Lowest level of a polyomino of 19 squares with repulsive and attractive walls

· · · A · · ·
· B C D E F ·
G H I J K L M
· N O P · · ·
· Q R S · · ·

In the union of these 19 unit squares, a particle has the energy ∫|∇ψ|² + ∮αψ², so that ∂ψ/∂n + αψ = 0 on the boundary. Here α = −2 along the left of NQ, the right of PS and the bottom of KLM; and α = 2 on every other wall. Bound the lowest eigenvalue λ, in the continuum, and decide its sign. Where is the coarse lower bound's slack?

Bounds are rounded outwards (lower ones down, upper ones up). Gaps come from the printed numbers.

A constant ψ gives λ ≤ (2×17 − 2×7)/19 = 20/19. Along a straight run of squares, the energy per unit probability is at least the lowest level of an interval with the same length and end coefficients.

direction | runs | length | α at the ends | level ≥
along x | A | 1 | 2, 2 | 2.960
along x | BCDEF | 5 | 2, 2 | 0.276
along x | GHIJKLM | 7 | 2, 2 | 0.154
along x | NOP, QRS | 3 | −2, −2 | −4.039
along y | ADJPS | 5 | 2, 2 | 0.276
along y | BHNQ, CIOR | 4 | 2, 2 | 0.399
along y | EK, FL | 2 | −2, 2 | −4
along y | G | 1 | 2, 2 | 2.960
along y | M | 1 | −2, 2 | −4

No square's two runs are cheaper than K's, so slicing gives λ ≥ −3.846.

From above, try a piecewise bilinear ψ with these corner values:

 ·  ·  ·  0  0  ·  ·  ·
 ·  0  0  0  0  0  0  ·
 0  0  0  1  2  2  2  1
 0  0  0  1  7 20 20  8
 ·  0  0  1  7  ·  ·  ·
 ·  0  0  0  3  ·  ·  ·

Summed over A to S, ∫|∇ψ|² = (0 + 0 + 4 + 16 + 24 + 24 + 0 + 0 + 6 + 136 + 1216 + 1944 + 1312 + 0 + 6 + 216 + 0 + 4 + 168)/6 = 846 and ∫ψ² = (0 + 0 + 4 + 28 + 48 + 48 + 0 + 0 + 12 + 334 + 2728 + 5328 + 2788 + 0 + 12 + 684 + 0 + 4 + 354)/36 = 1031/3. The integral of ψ² is 2639/3 where α = −2 and 31 where α = 2. So λ ≤ −2554/1031 ≤ −2.477.

Hersch's method gives each shared edge its own number p, and adds p∫ψ² over that edge to the energy on one side and −p∫ψ² on the other, which changes nothing in total. Each square then separates into intervals with these Robin coefficients at their ends (α at walls), and λ is at least the lowest square's level. The table gives each interval's two coefficients and its ground state, with rounded constants and coordinates measured within the square, and adds up the exact levels, each rounded down.

square | x ends: ground state | y ends: ground state | level ≥
A | (2, 2): cos(1.72x − 0.86) | (−2.511, 2): cosh(2.51(1−y) + 1.1) | 2.960 − 6.324 = −3.364
B | (2, −1.834): sinh(1.83x + 1.6) | (−0.674, 2): sinh(0.124(1−y) + 0.062) | −3.349 − 0.016 = −3.365
C | (1.834, −1.777): sinh(1.78x + 2.1) | (−0.765, 2): sinh(0.458(1−y) + 0.23) | −3.152 − 0.210 = −3.362
D | (1.777, −0.689): sinh(0.317x + 0.18) | (−1.822, 2.511): sinh(1.81(1−y) + 0.91) | −0.101 − 3.262 = −3.363
E | (0.689, −0.406): sin(0.0546x + 0.079) | (−1.839, 2): sinh(1.83(1−y) + 1.6) | 0.002 − 3.368 = −3.366
F | (0.406, 2): sin(1.30(1−x) + 0.58) | (−2.244, 2): cosh(2.25(1−y) + 1.4) | 1.685 − 5.049 = −3.364
G | (2, −2.511): cosh(2.51x + 1.1) | (2, 2): cos(1.72y − 0.86) | −6.324 + 2.960 = −3.364
H | (2.511, −0.904): sinh(0.660x + 0.27) | (−1.663, 0.674): cosh(1.71(1−y) + 0.42) | −0.436 − 2.928 = −3.364
I | (0.904, −1.843): cosh(1.87x + 0.53) | (−0.339, 0.765): sin(0.382(1−y) + 0.46) | −3.511 + 0.145 = −3.366
J | (1.843, −1.978): cosh(1.98x + 1.7) | (−0.345, 1.822): sin(0.749(1−y) + 0.39) | −3.924 + 0.561 = −3.363
K | (1.978, −0.321): sin(0.805x + 0.39) | (−2, 1.839): cosh(2.00(1−y) + 1.6) | 0.647 − 4.013 = −3.366
L | (0.321, 0.331): cos(0.786x − 0.39) | (−2, 2.244): sinh(2.00(1−y) + 1.4) | 0.618 − 3.983 = −3.365
M | (−0.331, 2): sin(0.798(1−x) + 0.38) | (−2, 2): exp(−2y) | 0.636 − 4.000 = −3.364
N | (−2, −0.782): cosh(2.13(1−x) − 0.39) | (0.087, 1.663): sin(1.08(1−y) + 0.57) | −4.524 + 1.159 = −3.365
O | (0.782, −1.964): cosh(2.00x + 0.41) | (0.315, 0.339): cos(0.787y − 0.38) | −3.984 + 0.619 = −3.365
P | (1.964, −2): cosh(2.00x + 2.3) | (0.33, 0.345): cos(0.799y − 0.39) | −4.003 + 0.638 = −3.365
Q | (−2, −0.46): cosh(2.10(1−x) − 0.22) | (2, −0.087): sin(1.02y + 0.47) | −4.396 + 1.031 = −3.365
R | (0.46, −1.962): cosh(2.01x + 0.23) | (2, −0.315): sin(0.815y + 0.39) | −4.028 + 0.664 = −3.364
S | (1.962, −2): cosh(2.00x + 2.3) | (2, −0.33): sin(0.799y + 0.38) | −4.003 + 0.638 = −3.365

Hence λ ≥ −3.366, set by E, I and K. Subdividing tightens this. Each row below uses the optimal p on its grid for the lower bound, and Rayleigh–Ritz with piecewise biquadratic functions for the upper one. The best trial state's kinetic energy is 4.37. Graded parts grow as 1:3:5:… from both ends.

parts per side | numbers p | functions | lower | upper | gap/kinetic energy | time
1 | 26 | 101 | −3.365 | −3.285 | 1.8% | 10 ms
2 equal | 128 | 353 | −3.358 | −3.344 | 0.32% | 30 ms
4 graded | 560 | 1313 | −3.3530 | −3.3499 | 0.071% | 70 ms
8 graded | 2336 | 5057 | −3.35169 | −3.35107 | 0.014% | 0.3 s
16 graded | 9536 | 19841 | −3.35133 | −3.35118 | 0.0034% | 1.3 s

The attraction pulls λ below zero, which the bilinear trial state is the first to prove.

With undivided squares, the best p makes all 19 levels equal, and their Lagrange multipliers act as probabilities. On the best trial state the 19 inequalities have a total slack of −3.35118 − (−3.365) ≈ 0.014. The shares, uncertified, are:

square | multiplier | trial probability | slack
L | 45.0% | 44.6% | 2.4%
M | 23.3% | 23.3% | 1.2%
K | 23.7% | 22.7% | 31.1%
P | 3.2% | 4.2% | 2.9%
S | 1.7% | 2.2% | <0.1%
J | 1.6% | 1.5% | 51.1%
F | 0.7% | 0.7% | 7.9%
E | 0.5% | 0.5% | 1.4%
D | 0.1% | 0.1% | 1.0%
the other ten together | 0.2% | 0.2% | 1.0%